One electron in H₇⁶⁺, with neighbouring nuclei 1.2 bohr apart

Nuclei of charges 1, 1, 1, 1, 1, 1 and 1 are fixed with the last six 1.2 bohr from the first, along ±x, ±y and ±z. In atomic units and in the continuum, an electron has h = −∇²/2 − Σ Zₖ/rₖ. Bound its lowest level E.

Final and intermediate bounds are rounded outwards (lower ones down, upper ones up), with their coefficients and those of P rounded in the safe direction and distances between nuclei down. Gaps come from the printed bounds.

1. The united atom. With kinetic shares 1/7, 1/7, 1/7, 1/7, 1/7, 1/7, 1/7, h is an average of atoms of charge 7, so E ≥ −7²/2 = −24.5.

2. One function on each nucleus. With K = (κ² − ∇²)/2, each 1/rₖ is K/κ on e^(−κrₖ) and at most K/(2κ) on its K-orthogonal complement (Coulomb Sturmians). In K's inner product their normalized overlap is S = (1 + κd)e^(−κd) at distance d. So h's nth level is at least −κ²/2 if Σ Zₖ + λₙ ≤ 2κ, where λₙ is the nth largest eigenvalue of SₖₗZₗ.
At κ = 4.07, S is at most 0.0446 (d = 1.2), 0.0080 (d = 1.2√2) and 0.0007 (d = 2.4), and λ₁ is at most the largest row sum with the weights 1, 0.47, 0.47, 0.47, 0.47, 0.47, 0.47:
nucleus 1: 1 + 2.82·0.0446 ≤ 1.126
nuclei 2, 3, 4, 5, 6 and 7: 1 + (0.0446 + 1.88·0.0080 + 0.47·0.0007)/0.47 ≤ 1.128
As 7 + 1.128 ≤ 2·4.07, E ≥ −4.07²/2 ≥ −8.283.

3. Sharing between pairs of nuclei. Take a charge 1/6 from each end of 1–2, 1–3, 1–4, 1–5, 1–6, 1–7 and a charge 5/6 from each end of 2–3, 4–5, 6–7, and share the kinetic energy in proportion to charge. That makes h an average of diatomics h′ with charges 7/2 and 7/2. Let R be a diatomic's length, and r₁ and r₂ the distances to its ends. Put ξ = (r₁ + r₂)/R, η = (r₂ − r₁)/R, x = η² and ψ = (ξ + c)^σ·e^(−pξ)P(x), with σ = 7R/(2p) − 1. Then h′ψ/ψ + 2p²/R² = (GP/P − f)/(2r₁r₂), where y = 1/(ξ + c),
f = σ[2pc + σ + 1 − 2(p(c² − 1) + cσ)y + (σ − 1)(c² − 1)y²] and GP = (1 − x)(p²P − 2P′ − 4xP″) + 4xP′.
By Barta's inequality, P > 0 and GP ≥ P·max f prove that h′ is at least −2p²/R². P comes from the power series, and a polynomial is nonnegative on [0, 1] if its coefficients' running sums are.
R = 1.2, p = 2.63: σ = 8.4/5.26 − 1 ≈ 0.59696, and c = 0.9 gives f ≤ 3.780 − 0.044y + 0.046y² ≤ 3.78 for 0 < y ≤ 1/1.9. P = 1 + 1.56x + 0.61x² + 0.11x³ has GP − 3.78P = 0.0169 + 0.016664x + 0.023145x² + 0.74575x³ − 0.760859x⁴, with running sums 0.0169, 0.033564, 0.056709, 0.802459, 0.0416. So h′ ≥ −2·2.63²/1.2² ≥ −9.607.
R = 2.4, p = 4.69: σ = 16.8/9.38 − 1 ≈ 0.79104, and c = 0.9 gives f ≤ 8.095 + 0.284y + 0.032y² ≤ 8.254 for 0 < y ≤ 1/1.9. P = 1 + 6.87x + 9.46x² + 5.6x³ + 1.86x⁴ + 0.4x⁵ has GP − 8.254P = 0.0021 + 0.112127x + 0.087059x² − 0.087346x³ + 0.302146x⁴ + 8.584094x⁵ − 8.79844x⁶, with running sums 0.0021, 0.114227, 0.201286, 0.11394, 0.416086, 9.00018, 0.20174. So h′ ≥ −2·4.69²/2.4² ≥ −7.638.
Hence E ≥ −(2/7)·9.607 − (5/7)·7.638 ≥ −8.201.

4. A trial state. Put (1 + s)e^(−s) at nucleus 1, with s = 2.4r. Its kinetic energy is (3/14)·2.4², and its potential is 2.4·v(s), with v = 1/s − (1/s + 19/14 + 5s/7 + s²/7)e^(−2s).
Charge 1 at the centre: v = 9/14.
Charge 6 at distance 1.2: s = 2.88 and v ≥ 0.33163.
So E ≤ (3/14)·2.4² − 2.4·(9/14 + 6·0.33163) ≤ −5.084.

Result: −8.201 ≤ E ≤ −5.084. Relative to the trial state's total binding, 5.084, the gaps are 382% (united atom), 62.9% (Sturmians) and 61.3% (pairs of nuclei). The nuclei repel by 6/1.2 + 12/(1.2√2) + 3/2.4 ≥ 13.321, so the total is at least 5.12, above the −1/2 of separated nuclei.

Second case. Nuclei of charges 1, 1, 1, 1, 1, 1 and 1 are fixed with the last six 1.65 bohr from the first, along ±x, ±y and ±z.

1. The united atom. As in the last case.

2. One function on each nucleus.
At κ = 4.02, S is at most 0.0101 (d = 1.65), 0.0009 (d = 1.65√2) and 0.0001 (d = 3.3), and λ₁ is at most the largest row sum with the weights 1, 0.44, 0.44, 0.44, 0.44, 0.44, 0.44:
nucleus 1: 1 + 2.64·0.0101 ≤ 1.027
nuclei 2, 3, 4, 5, 6 and 7: 1 + (0.0101 + 1.76·0.0009 + 0.44·0.0001)/0.44 ≤ 1.027
As 7 + 1.027 ≤ 2·4.02, E ≥ −4.02²/2 ≥ −8.081.

3. Sharing between pairs of nuclei. Take a charge 1/6 from each end of 1–2, 1–3, 1–4, 1–5, 1–6, 1–7 and a charge 5/6 from each end of 2–3, 4–5, 6–7, and share the kinetic energy in proportion to charge. That makes h an average of diatomics h′ with charges 7/2 and 7/2.
R = 1.65, p = 3.39: σ = 11.55/6.78 − 1 ≈ 0.70354, and c = 0.9 gives f ≤ 5.492 + 0.016y + 0.040y² ≤ 5.512 for 0 < y ≤ 1/1.9. P = 1 + 2.99x + 2.027x² + 0.61x³ + 0.106x⁴ has GP − 5.512P = 0.0001 + 0.004399x + 0.0002837x² + 0.0373743x³ + 1.2557096x⁴ − 1.2181626x⁵, with running sums 0.0001, 0.004499, 0.0047827, 0.042157, 1.2978666, 0.079704. So h′ ≥ −2·3.39²/1.65² ≥ −8.443.
R = 3.3, p = 6.27: σ = 23.1/12.54 − 1 ≈ 0.84211, and c = 0.935 gives f ≤ 11.425 + 0.003y + 0.017y² ≤ 11.432 for 0 < y ≤ 1/1.935. P = 1 + 13.9x + 35.9x² + 39.1x³ + 23.5x⁴ + 9.06x⁵ + 2.46x⁶ has GP − 11.432P = 0.0809 + 0.83161x − 0.525x² + 5.01008x³ − 5.33324x⁴ + 0.627804x⁵ + 96.17214x⁶ − 96.709734x⁷, with running sums 0.0809, 0.91251, 0.38751, 5.39759, 0.06435, 0.692154, 96.864294, 0.15456. So h′ ≥ −2·6.27²/3.3² ≥ −7.22.
Hence E ≥ −(2/7)·8.443 − (5/7)·7.22 ≥ −7.570.

4. A trial state. Put (1 + s)e^(−s) at nucleus 1, with s = 2r. Its kinetic energy is (3/14)·2², and its potential is 2·v(s), with v = 1/s − (1/s + 19/14 + 5s/7 + s²/7)e^(−2s).
Charge 1 at the centre: v = 9/14.
Charge 6 at distance 1.65: s = 3.3 and v ≥ 0.29544.
So E ≤ (3/14)·2² − 2·(9/14 + 6·0.29544) ≤ −3.973.

Result: −7.570 ≤ E ≤ −3.973. Relative to the trial state's total binding, 3.973, the gaps are 517% (united atom), 103% (Sturmians) and 90.5% (pairs of nuclei). The nuclei repel by 6/1.65 + 12/(1.65√2) + 3/3.3 ≥ 9.688, so the total is at least 2.118, above the −1/2 of separated nuclei.

Third case. Nuclei of charges 1, 1, 1, 1, 1, 1 and 1 are fixed with the last six 3 bohr from the first, along ±x, ±y and ±z.

1. The united atom. As in the last case.

2. One function on each nucleus.
At κ = 4.01, S is at most 0.0001 (d = 3), 0.0001 (d = 3√2) and 0.0001 (d = 6), and λ₁ is at most the largest row sum with the weights 1, 0.41, 0.41, 0.41, 0.41, 0.41, 0.41:
nucleus 1: 1 + 2.46·0.0001 ≤ 1.001
nuclei 2, 3, 4, 5, 6 and 7: 1 + (0.0001 + 1.64·0.0001 + 0.41·0.0001)/0.41 ≤ 1.001
As 7 + 1.001 ≤ 2·4.01, E ≥ −4.01²/2 ≥ −8.041.

3. A ball around each nucleus. For any vector field F, −∇² ≥ div F − F². Take F outward, of size Z(1 − x²) with x = r/a, in disjoint balls of radius a, and zero outside. In a ball that leaves the potential −W, with W ≤ Z²(1 − x²)²/2 + 2Zx/a + Σ Zₖ/(dₖ − ax), summed over the other nuclei at distances dₖ. That sum is convex, so it lies below its chord. The resulting quartic is convex for x ≥ 0.6, and below that x² − x⁴/2 ≥ 0.82x². Outside the balls the attraction is harmonic, so it peaks on a surface, where it's below W. Hence E ≥ −max W.
Nucleus 1, a = 1.5: the chord runs from 6/3 = 2 to 6/1.5 = 4, so
W ≤ 2.5 + 3.334x − x² + x⁴/2 ≤ max(2.5 + 0.6·3.334 − 0.36·0.82, 5.334) = 5.334.
Nuclei 2, 3, 4, 5, 6 and 7, a = 1.5: the chord runs from 1/3 + 4/4.242 + 1/6 ≤ 1.443 to 1/1.5 + 4/2.742 + 1/4.5 ≤ 2.348, so
W ≤ 1.943 + 2.239x − x² + x⁴/2 ≤ max(1.943 + 0.6·2.239 − 0.36·0.82, 3.682) = 3.682.
So E ≥ −5.334.

4. A trial state. Put e^(−s) at nucleus 1, with s = 1.1r. Its kinetic energy is (1/2)·1.1², and its potential is 1.1·v(s), with v = 1/s − (1/s + 1)e^(−2s).
Charge 1 at the centre: v = 1.
Charge 6 at distance 3: s = 3.3 and v ≥ 0.30125.
So E ≤ (1/2)·1.1² − 1.1·(1 + 6·0.30125) ≤ −2.483.

Result: −5.334 ≤ E ≤ −2.483. Relative to the trial state's total binding, 2.483, the gaps are 887% (united atom), 224% (Sturmians) and 115% (balls). The nuclei repel by 6/3 + 12/(3√2) + 3/6 ≥ 5.328, so the total is at least −0.006, above the −1/2 of separated nuclei.